Delsarte–Yudin and Cohn–Woo three-point bounds for 96 particles on the sphere S¹³ with the Gaussian core exp(−2r²)

N = 96 classical particles lie on the unit sphere in ℝ¹⁴, and r is the chord between two. The energy E sums exp(−2r²) over all 4560 pairs, and E₀ is its minimum.

Bounds are rounded outwards (lower ones down, upper ones up). The percentages that pairs and triples leave or close come from the printed bounds.

With t = x·y = 1 − r²/2, a pair has f(t) = exp(4t − 4). The zonal polynomials of S¹³ are P₁ = t, P₂ = (14t² − 1)/13, P₃ = (16t³ − 3t)/13, P₄ = (96t⁴ − 32t² + 1)/65, … By the addition theorem, each structure factor S_k = 1 + (1/48) Σ_pairs P_k(t) is a sum of squares. For h = Σ c_k P_k,
E = 4608 c₀ − 48 h(1) + Σ_pairs (f − h) + 48 Σ_(k≥1) c_k S_k,
so E₀ ≥ 4608 c₀ − 48 h(1) if h ≤ f and c₁, c₂, … ≥ 0.

Where should h touch f? The uniform moments are ⟨t^j⟩ = 0, 1/14, 0, 3/224, … If S₁ to S_m vanished, a particle's 95 partners would have Σ t^j = 96⟨t^j⟩ − 1 = −1, 41/7, −1, 2/7, … up to j = m. Rule m, the Gauss or Radau quadrature for these sums, puts w partners at each root t of a polynomial. As f's derivatives are nonnegative, its Hermite interpolant there is an h ≤ f. Each has c_k ≥ 0, and proves E₀ ≥ 48 Σ w f. The last column is the rule's own 1 + Σ w P_(m+1)(t), which no real configuration can make negative. All entries are calculated from the unrounded t and w.
m | polynomial | t (w) | f(t) | lower bound | S_(m+1)
1 | 95t + 1 | −0.011 (95) | 0.01756 | 80.0 | −6.3
2 | (t + 1)(329t − 17) | −1 (5.62), 0.052 (89.38) | 0.0003355, 0.02252 | 96.7 | −5.7
3 | 567t² + 91t − 34 | −0.338 (34.65), 0.177 (60.35) | 0.004740, 0.03725 | 115.77 | 0.33
At m = 4 the rule needs w = −0.40 at t = −1. Rule 3 has S₅ = 1.6, S₆ = 1.3, S₇ = 0.74, S₈ = 0.90, S₉ = 1.1, and nothing negative up to k = 16, so by duality those degrees add nothing.

For an explicit h of degree 3, round the nodes to −0.3, −0.3, 0.2, 0.2 (doubled where h is tangent). Calculated unrounded and shown to 5 decimals, f's divided differences are
order 0: 0.00552, 0.00552, 0.04076, 0.04076
order 1: 0.02207, 0.07049, 0.16305
order 2: 0.09685, 0.18512
order 3: 0.17653
h = 0.00552 + 0.02207(t + 0.3) + 0.09685(t + 0.3)² + 0.17653(t + 0.3)²(t − 0.2)
= 0.01768 + 0.07488t + 0.16746t² + 0.17653t³
= 0.02964 + 0.10798 P₁ + 0.1555 P₂ + 0.14343 P₃.
Here f − h = (t + 0.3)²(t − 0.2)² f⁽⁴⁾(ξ)/24 ≥ 0, h(1) = 0.43655 and E₀ ≥ 115.6.

Could real particles follow rule 3? Call its shells A, B. The polynomials ℓ_a = Σ ℓ_ak P_k that are 1 on shell a and 0 on the others are 0.3443 − 1.9403 P₁, 0.6557 + 1.9403 P₁. Sums of their products would be uniform averages, so a pair in shell c, at t, would carry 96 Σ ℓ_ak ℓ_bk P_k(t)/n_k − ℓ_a(1)δ_bc − ℓ_b(1)δ_ac triangles with the other sides a and b, where n_k = 1, 14 counts harmonics. The table uses the unrounded t and ℓ.
ab on c | Gram determinant | count
AA on A | 0.58 | 5.848
AB on A | 0.781 | 27.801
BB on A | 0.802 | 32.551
AA on B | 0.781 | 15.961
AB on B | 0.802 | 18.688
BB on B | 0.917 | 40.664
The counts aren't all integers. About one particle, each of its B partners would see others at azimuthal cosines −0.381 (×18.688), 0.151 (×40.664), so (from the unrounded values) their structure factors on S¹² would start 0, 0, 0.13, 0.74, 1.54, 1.1.

For three distinct particles x, y, z let u = x·y, v = x·z, p = y·z − uv and q = (1 − u²)(1 − v²). The zonal polynomials of the azimuths about x become Q₀ = 1, Q₁ = p, Q₂ = (13p² − q)/12, Q₃ = (5p³ − pq)/4, Q₄ = (85p⁴ − 30p²q + q²)/56, Q₅ = (323p⁵ − 170p³q + 15pq²)/168, … Averaged over triples, M_k[i, j] = 94⟨u^i v^j Q_k⟩ + ⟨u^(i+j) (1 − u²)^k⟩ is positive semidefinite, by the same addition theorem, and the Gram determinant requires q ≥ p². A semidefinite program adds this up to total degree D, and interval arithmetic verifies its bound.
D | moments | nearest shells t (w) with w > 0.06, uncertified | lower bound | seconds
6 | 22 | −0.34 (34.6), 0.18 (60.4) | no gain | 0.1
8 | 40 | −0.34 (34.6), 0.18 (60.4) | no gain | 0.2
10 | 66 | −0.34 (34.6), 0.18 (60.4) | no gain | 0.5
12 | 101 | −0.34 (34.6), 0.18 (60.4) | no gain | 1.2

The best of 551 numerical descents has, numerically, 96 inequivalent sites, with t from −0.556 to 0.327. Its verified energy gives 115.77 ≤ E₀ ≤ 116.98. Random positions average 145.13, so the correlation energy (the amount that the upper bound saves) is 28.15. Pairs alone leave 4.3% of the correlation energy. Triples close 0% of that at D = 6, 0% at D = 8, 0% at D = 10 and 0% at D = 12, leaving 4.3%.